Weighted Anderson clusters for the spin-(3/2, 1) Heisenberg two-leg ladder

Each cell n ∈ ℤ has spins aₙ and bₙ of lengths 3/2 and 1 (ħ = 1), and

H = Σₙ [aₙ·aₙ₊₁ + bₙ·bₙ₊₁ + aₙ·bₙ].

Bound the ground-state energy per cell, e, by sharing each coupling among its copies in a finite cluster, equally and then optimally.

Gaps and percentage ranges come from the printed, rounded bounds, and the ranges are rounded outwards (lower ends down, upper ends up).

If the translates of K add up to H, then e is at least K's lowest level. All bounds are verified and rounded outwards. On the consecutive sites a₁, b₁, a₂, b₂ (written a₁…b₂), equal shares give

K = a₁·a₂ + b₁·b₂ + (1/2) (a₁·b₁ + a₂·b₂).

For total spin 0, with a₁ + b₁ of length ½, 3/2 or 5/2, the matrix is [[−59/12, −5√2/3, 0], [−5√2/3, −197/60, −3√6/5], [0, −3√6/5, −61/20]]. The lowest sectors of K begin at −6.8034 for total spin 0 (3 multiplets), −6.018 for 1 (7), −4.467 for 2 (8) and −2.154 for 3 (6). The lowest is a root of 64λ³ + 720λ² + 2140λ + 1387. So e ≥ −6.804.

On a₁…a₃, equal shares give

K = (1/2) (a₁·a₂ + a₂·a₃ + a₁·b₁ + a₂·b₂) + b₁·b₂.

The lowest sectors of K begin at −5.332 for total spin ½ (15 multiplets), −6.1615 for 3/2 (24), −5.030 for 5/2 (24) and −3.395 for 7/2 (18). So e ≥ −6.162.

The lowest multiplet has ⟨a₁·a₂⟩ = −2.819 and ⟨a₂·a₃⟩ = −2.853; ⟨a₁·b₁⟩ = −1.85 and ⟨a₂·b₂⟩ = −1.68. To first order, moving part of a positive coupling to a copy with a higher mean raises the level. Optimizing and rounding gives

K = 0.5 a₁·a₂ + 0.5 a₂·a₃ + b₁·b₂ + 0.25 a₁·b₁ + 0.75 a₂·b₂.

The lowest sectors of K begin at −5.343 for total spin ½, −6.1414 for 3/2, −5.237 for 5/2 and −3.762 for 7/2. So e ≥ −6.142.

Matrix-product states of bond dimension χ give e ≤ −5.304 (χ = 2), −5.578 (χ = 4), −5.648 (χ = 8), −5.672 (χ = 16), −5.678 (χ = 32) and −5.679 (χ = 48). For 7 of the 10 clusters tried, picked by their results, the table has the lower bound with equal shares, that level's total spin, and the bound with optimized shares. A gap is the distance to −5.679 as a fraction of |e| ≈ 5.679.

cluster | spins | states | equal shares | total spin | gap | optimized | gap | time
a₁…b₂ | 4 | 144 | −6.804 | 0 | 20% | −6.804 | 20% | 0.01 s
a₁…a₃ | 5 | 576 | −6.162 | 3/2 | 8.5% | −6.142 | 8.2% | 0.04 s
a₁…b₃ | 6 | 1728 | −6.110 | ½ | 7.6% | −5.979 | 5.3% | 0.1 s
b₁…a₄ | 6 | 1728 | −5.928 | 5/2 | 4.4% | −5.924 | 4.3% | 0.07 s
a₁…a₄ | 7 | 6912 | −5.987 | 1 | 5.4% | −5.894 | 3.8% | 0.2 s
a₁…b₄ | 8 | 20736 | −6.027 | 0 | 6.1% | −5.870 | 3.4% | 2 s
b₁…a₅ | 8 | 20736 | −5.960 | 0 | 4.9% | −5.890 | 3.7% | 1 s

So −5.870 ≤ e ≤ −5.679. The lower bound comes from the row a₁…b₄, whose shares are listed below. On a₁…b₃ optimizing gains 0.131. With the rest kept equal, reweighting aₙ·aₙ₊₁ alone recovers under 0.1% of the unrounded gain; bₙ·bₙ₊₁ alone, under 0.1%; aₙ·bₙ alone, over 99.9%.

On a₁…b₄, the rounded shares below, listed from left to right, prove e ≥ −5.870. At the optimum, some state of the lowest level gives all copies of a term one mean. The means are uncertified.

term | copies' means at equal shares | new shares | common mean at the optimum | trial state
aₙ·aₙ₊₁ | −2.97, −2.57, −2.97 | 0.23, 0.5, 0.27 | −2.754 | −2.624
bₙ·bₙ₊₁ | −1.36, −1.23, −1.36 | 0.23, 0.49, 0.28 | −1.257 | −1.200
aₙ·bₙ | −2.05, −1.71, −1.71, −2.05 | −0.02, 0.47, 0.53, 0.02 | −1.859 | −1.856

The classical energy is −4.75, so fluctuations deepen it by 19.5 to 23.6%. Linear spin-wave theory gives −5.6377, above [−5.870, −5.679].

With coupling J on aₙ·bₙ, the cluster a₁…a₃ has these rounded best shares. The upper bounds use χ ≤ 16.

J | equal-share bound | shares of aₙ·aₙ₊₁ | aₙ·bₙ | e ≥ | e ≤
0.25 | −5.105 | 0.5, 0.5 | 0.05, 0.2 | −5.100 | −4.443
0.5 | −5.376 | 0.5, 0.5 | 0.1, 0.4 | −5.363 | −4.806
1.5 | −7.100 | 0.5, 0.5 | 0.5, 1 | −7.078 | −6.644
2 | −8.118 | 0.5, 0.5 | 0.5, 1.5 | −8.095 | −7.684